Can H₆⁵⁺ as a piece of the body-centred cubic lattice hold together at any size?

Nuclei 1–6, each of charge 1, are fixed at (0,1,0), (1,0,1), (2,1,0), (2,1,2), (2,3,2) and (3,2,1), in units of a/√3. An electron in ℝ³, at distances r₁, …, r₆ from them, has H = −½Δ − 1/r₁ − … − 1/r₆ in atomic units. Does its ground energy E(a), plus the nuclear repulsion, ever fall below hydrogen's −0.5? If the charges are multiplied by t, below which t* does some size fall under the scaled atom's −0.5t²?

Bounds are rounded outwards (lower ones down, upper ones up), with coefficients of −1/a² rounded up and sizes after "up to" rounded down. The gap comes from the printed bounds.

The point group C₂ makes the sites within {1,5}, {2,6} and {3,4} equivalent. The repulsion is u/a with u = 6/1 + 3/1.15 + 3/1.63 + 2/1.91 + 1/2, which with exact distances is between 11.9 and 12.0. So H₆⁵⁺ can be bound only where B = a(−0.5 − E) exceeds u.

Large a. For any vector field F, ‖∇ψ + Fψ‖² ≥ 0 shows that E is above the least value of W = potential + ½div F − ½F². Take F radial, of size Z(1 − r²/(0.5a)²), within 0.5a of each nucleus Z, and zero elsewhere. There the other charges Z′, at distances xa, attract by at most Φ/a + Gr/a², with Φ = Σ Z′/x and G = Σ Z′/(x(x − 0.5)). So W ≥ −Z²/2 − Φ/a − Gr/a² + (Z²r²/2 − 2Zr)/(0.5a)². Minimizing over r leaves −Z²/2 − Φ/a − (2 + 0.25G/Z)²/(0.5a²). Outside, W is harmonic, and it jumps up on leaving a sphere, so it is no lower. With exact distances and Φ and G rounded up, E is above the least of these:
site 1: Φ = 1/1 + 1/1.15 + 1/1.63 + 1/1.91 + 1/2 ≈ 3.51 and G = 1/(1×0.5) + 1/(1.15×0.655) + 1/(1.63×1.13) + 1/(1.91×1.41) + 1/(2×1.5) ≈ 4.57, giving −0.5 − 3.51/a − 19.8/a²;
site 2: Φ = 3/1 + 1/1.63 + 1/1.91 ≈ 4.14 and G = 3/(1×0.5) + 1/(1.63×1.13) + 1/(1.91×1.41) ≈ 6.91, giving −0.5 − 4.14/a − 27.8/a²;
site 3: Φ = 2/1 + 2/1.15 + 1/1.63 ≈ 4.35 and G = 2/(1×0.5) + 2/(1.15×0.655) + 1/(1.63×1.13) ≈ 7.19, giving −0.5 − 4.35/a − 28.9/a².

Small a. E rises with a (Lieb–Simon) from the united atom's −18, so B ≤ u up to a = 11.9/17.5 ≥ 0.68. Birman–Schwinger floors carry that on. They keep 3 shells of Sturmians a site, and overstate the attraction by giving all later shells the next one's strength, 1/4:
E(0.68) ≥ −6.58 covers a ≤ 11.9/6.08, so up to 1.9.
E(1.9) ≥ −3.26 covers a ≤ 11.9/2.76, so up to 4.3.
From 4.3 on, the large-a formula gives B ≤ 11.1 ≤ 11.9. So no size of this H₆⁵⁺ is bound. With 1 and 2 shells the steps only get to 2.1 and 3.8. It takes 2 steps with 3 shells (30 ms) and 2 steps with 4 shells (50 ms).

Charges times t, at size a/t, have t² times the energy and t³ times the repulsion, so t* = sup B/u. (Below it the cluster beats one atom and bare nuclei, though it may still break up in other ways.) The floors below use 9 shells, or where starred Neumann bracketing with a sphere around each nucleus. Between rows E rises, and a²E lies above its chord, being a minimum of functions linear in a. That gives a ceiling on B throughout the stretch from the row before. The last column, from Gaussians, is uncertified.
a | E ≥ | B ≤ | B ≤, throughout | B ≈
0.5 | −7.925 | 3.72 | 3.97 | 3.71
1 | −5.023 | 4.53 | 4.53 | 4.52
1.5 | −3.719 | 4.83 | 4.83 | 4.82
2 | −2.973 | 4.95 | 4.95 | 4.94
2.5 | −2.489 | 4.98 | 4.98 | 4.96
3 | −2.151 | 4.96 | 4.98 | 4.93
4 | −1.715 | 4.86 | 4.96 | 4.80
5 | −1.459 | 4.80 | 4.87 | 4.64
6 | −1.308 | 4.85 | 4.86 | 4.51
8 | −1.178 | 5.43 | 5.43 | 4.38
10 | −1.138 | 6.38 | 6.38 | 4.36
12 | −1.048* | 6.58 | 6.58 | 4.35
15 | −0.9108* | 6.17 | 6.58 | 4.35
Beyond 15, the large-a formula gives B ≤ 6.28. At a = 2.5 a Sturmian trial function has E ≤ −2.473, so B reaches 4.93. The ceiling 6.58 comes from 12 ≤ a ≤ 15, where B is really about 4.35, so most of the slack there is in the floors. So 4.93/12 ≤ t* ≤ 6.58/11.9, or t* is in [0.410, 0.553], a gap of 35% of the lower end.